The monomer–dimer gas on the Union Jack lattice with two types of bond

The infinite Union Jack lattice has sites A and B in each cell (r₁,r₂). With a bare letter meaning cell 0, the bonds of type 1 are the translates of A–B, A–B(−1,0), A–B(0,−1) and A–B(−1,−1); those of type 2 are the translates of A–A(1,0) and A–A(0,1). Dimers cover bonds, no two sharing a site, with activity 2z on type 1 and z on type 2, where z = 1/4. Bound the pressure p = lim (ln Z)/N per site.

Bounds are rounded outwards (lower ones down, upper ones up). Gaps and percentages come from the printed numbers.

By Heilmann–Lieb the matching polynomial's roots are real, with squares x ≤ 4×11 = 44, as a path continues along bonds of total weight at most 11. So p is the mean of g(x) = ½ ln(1 + (1/4)x), whose derivatives alternate in sign. By Godsil, ⟨xᵏ⟩ counts closed walks of length 2k on the tree of self-avoiding paths, each outward step weighted by its activity over z.

From A, the paths of 1, 2, … steps weigh 12, 92, 740, 5508, 41276, and the closed walks of 2, 4, … steps 12, 12² + 4×2×6 + 4×11 = 236, 12³ + 2×12×92 + 4×2×6² + 4×11² + 740 = 5448, then 136068 and 3560520.
From B, the paths of 1, 2, … steps weigh 8, 80, 608, 4736, 35360, and the closed walks of 2, 4, … steps 8, 8² + 4×2×10 = 144, 8³ + 2×8×80 + 4×2×10² + 608 = 3200, then 78240 and 2019520.
With four rings of 3 bonds per cell, of total weight 16, the mean first departs from that on the tree of all non-reversing paths at k = 3: 4372 − 6×16/2 = 4324.

For k = 0, 1, …, the moments mₖ = ⟨xᵏ⟩ begin 1, 10, 190, 4324, 107154, 2790020, 75025144, 2063667672. The means of (44 − x)xᵏ begin 34, 250, 4036, 83102, 1924756, 47735736.

A Gauss, Radau or Lobatto rule replaces the spectrum by a few weighted nodes with the same moments up to order K, fixing none, one or both ends of x's range as nodes. The others are the roots of a polynomial that is orthogonal under the weight which vanishes at those ends. The rule integrates a Hermite interpolant of g, whose remainder has one sign, so rules with a node at 0 give lower bounds and the others upper bounds.
K = 1: Lobatto gives (17/22) g(0) + (5/22) g(44), so p ≥ 0.282.
   Gauss gives g(10), so p ≤ 0.627.
K = 2: Radau gives (9/19) g(0) + (10/19) g(19), so p ≥ 0.460.
   Radau gives (578/623) g(125/17) + (45/623) g(44) ≈ 0.484 + 0.090, so p ≤ 0.574.
K = 3: Lobatto gives 0.4208 g(0) + 0.5559 g(2018/125) + 0.02330 g(44) ≈ 0 + 0.449 + 0.029, so p ≥ 0.478.
   Gauss, from the roots of 15x² − 404x + 1190, gives 0.67161 g(3.3663) + 0.32839 g(23.567) ≈ 0.205 + 0.317, so p ≤ 0.522.
K = 4: Radau, from the roots of 1785x² − 62495x + 415571, gives 0.3123 g(0) + 0.4627 g(8.925) + 0.2250 g(26.09) ≈ 0 + 0.271 + 0.227, so p ≥ 0.498.
   Radau, from the roots of 18681x² − 454117x + 1121551, gives 0.6240 g(2.790) + 0.3685 g(21.52) + 0.007498 g(44) ≈ 0.1651 + 0.3414 + 0.0093, so p ≤ 0.516.
K = 5: Lobatto, from the roots of x² − 32.4973x + 192.228, gives 0.2894 g(0) + 0.44926 g(7.7757) + 0.2590 g(24.72) + 0.002337 g(44) ≈ 0 + 0.2425 + 0.2553 + 0.0029, so p ≥ 0.5007.
   Gauss, from the roots of 129771x³ − 5558466x² + 57550421x − 80525474, gives 0.4954 g(1.653) + 0.33904 g(13.623) + 0.1656 g(27.56) ≈ 0.0857 + 0.2514 + 0.1710, so p ≤ 0.5081.

Gaps are relative to the last row's midpoint, p ≈ 0.505, and K = 9 is skipped.
K | p ≥ | p ≤ | gap/p
6 | 0.5039 | 0.5071 | 0.63%
7 | 0.5043 | 0.5058 | 0.30%
8 | 0.50493 | 0.50554 | 0.12%
10 | 0.50512 | 0.50525 | 0.026%
These rules and 10 exact moments took 1 s. The Mayer series begins 5/4 − 95/32 + 1081/96 − 53577/1024 ≈ −42.78, with growing terms. Over a range of z, K = 8 gives:
z | p ≥ | p ≤
1/16 | 0.211617 | 0.211620
1/8 | 0.338028 | 0.338080
1/4 | 0.50493 | 0.50554
1/2 | 0.7088 | 0.7126
1 | 0.942 | 0.957
5/2 | 1.281 | 1.328

The covered share of the sites is ρ = ⟨zx/(1 + zx)⟩. Its derivatives in x alternate too, and the rules without the top node are Padé approximants. These are the first few.
ρ ≤ 10z/(1 + 10z) ≤ 0.7143
ρ ≥ 10z/(1 + 19z) ≥ 0.4347
ρ ≤ (150z + 1190z²)/(15 + 404z + 1190z²) ≤ 0.5877
ρ ≥ (17850z + 285800z²)/(1785 + 62495z + 415571z²) ≥ 0.5146
ρ ≤ (1297710z + 30928170z² + 80525474z³)/(129771 + 5558466z + 57550421z² + 80525474z³) ≤ 0.5516
K = 10 gives 0.53888 ≤ ρ ≤ 0.53979. The Bethe approximation, which ignores rings, gives p ≈ 0.50618, and that lies 0.18% of p above the upper bound.